Partition function of an Ising model with couplings of both signs on a random cubic graph

Spins σ = ±1 on sites a to h have H = −ΣJσσ′ over 12 bonds.
J = 1: ce, dh
J = −1: ab, ad, ah, be, bf, cg, ch, df, eg, fg
Bound ln Z at kT = 1.

Bounds are rounded outwards (lower ones down, upper ones up), and the gaps between them come from the printed numbers.

As a trial state, keep only the tree ad, bf, cg, df, dh, eg, fg. Correlations multiply along it, with t = tanh(1) = 0.7616, so the other bonds' J⟨σσ⟩ are: ab via df, t³; ah via d, t²; be via fg, t³; ce via g, t²; ch via gfd, t⁴. Gibbs–Bogoliubov adds (2t² + 2t³ + t⁴)/T to 8 ln 2 + 7 ln cosh(1), so ln Z ≥ 10.961. Retuning the tree's correlations gives 12.710, with ad moving most, to −0.99.

If a random tree contains each bond with probability ρ, then H is the mean of tree models with couplings J/ρ, and convexity bounds ln Z from above. With the two trees
ab, ad, ah, cg, df, eg, fg
ad, be, bf, ce, ch, dh, fg
equally likely, ln Z ≤ 8 ln 2 + 5 ln cosh(2) + 2 ln cosh(1) ≤ 13.038. Over all 336 spanning trees, ρ is the effective resistance: 15/28 on ad, eg; 185/336 on ah, ce, cg, dh; 4/7 on bf; 209/336 on ab, be, df, fg; 2/3 on ch. That gives 12.924.

Any n sites can hold Σρ ≤ n − 1, and within that limit the best ρ evens out |J|/ρ. The densest part is the whole graph, with Σ|J| = 12 for seven tree bonds. So ln Z ≤ 8 ln 2 + 7 ln cosh(12/7) ≤ 12.917, whatever the signs.

Splitting Z by the relative signs of some spins merges them into one, which feels the sum of their fields. Each line bounds one branch's ln Z with its own best ρ, after any constant ΣJσσ′/T among the merged spins.
a = f: field −2b − 2d − g − h; 7 ln 2 + 6 ln cosh(2) ≤ 12.8021
a = −f: field g − h; 7 ln 2 + 4 ln cosh(3/2) + 2 ln cosh(1) ≤ 9.1414
a = f = c: field −2b − 2d + e − 2g − 2h; 6 ln 2 + 2 ln cosh(5/2) + 3 ln cosh(7/3) ≤ 12.735
a = f = −c: field −2b − 2d − e; 6 ln 2 + 3 ln cosh(2) + 2 ln cosh(1) ≤ 9.002
a = −f = c: field e − 2h; 6 ln 2 + ln cosh(2) + 4 ln cosh(1) ≤ 7.220
a = −f = −c: field −e + 2g; 6 ln 2 + 2 ln cosh(2) + 2 ln cosh(1) ≤ 7.677
a = f = c = e: field −3b − 2d − 3g − 2h; 1 + 5 ln 2 + 2 ln cosh(3) + 2 ln cosh(5/2) ≤ 12.7116
a = f = c = −e: field −b − 2d − g − 2h; −1 + 5 ln 2 + 2 ln cosh(5/2) + 2 ln cosh(1) ≤ 6.9605
a = f = −c = e: field −3b − 2d − g; −1 + 5 ln 2 + ln cosh(3) + ln cosh(2) + 2 ln cosh(1) ≤ 6.9677
a = f = −c = −e: field −b − 2d + g; 1 + 5 ln 2 + ln cosh(2) + 3 ln cosh(1) ≤ 7.0921
a = −f = c = e: field −b − g − 2h; 1 + 5 ln 2 + ln cosh(2) + 3 ln cosh(1) ≤ 7.0921
a = −f = c = −e: field b + g − 2h; −1 + 5 ln 2 + ln cosh(2) + 3 ln cosh(1) ≤ 5.0921
a = −f = −c = e: field −b + g; −1 + 5 ln 2 + 3 ln cosh(1) ≤ 3.7671
a = −f = −c = −e: field b + 3g; 1 + 5 ln 2 + ln cosh(3) + 2 ln cosh(1) ≤ 7.6427
The table sums Z over these branches and those of further splits, giving each its own retuned tree for the lower bound. The spins are picked greedily for the upper bound, in an untimed search. Gaps are relative to ln Z − 8 ln 2, which by enumeration is 7.179.
spins merged | ln Z ≥ | ln Z ≤ | gap | time
af | 12.716 | 12.828 | 1.6% | 0.05 s
afc | 12.722 | 12.769 | 0.65% | 0.06 s
afce | 12.723 | 12.732 | 0.13% | 0.04 s
afced | 12.723 | 12.724 | 0.014% | 0.02 s

Of two rings of 3 bonds, none is frustrated; of two rings of 4 bonds, none is frustrated. Enumeration gives the levels −12 (×2), −6 (×20), −4 (×32), −2 (×36), … and ln Z = 12.724. Bethe's choice ρ = 1 gives 10.751, which the bounds already show to be too low. At other temperatures, without branching, ln Z is bounded as follows.
T | tree ≥ | exact | reweighted ≤
4 | 5.81 | 5.96 | 6.17
2 | 7.13 | 7.40 | 7.86
1/2 | 24.69 | 24.69 | 24.71
1/4 | 48.69 | 48.69 | 48.70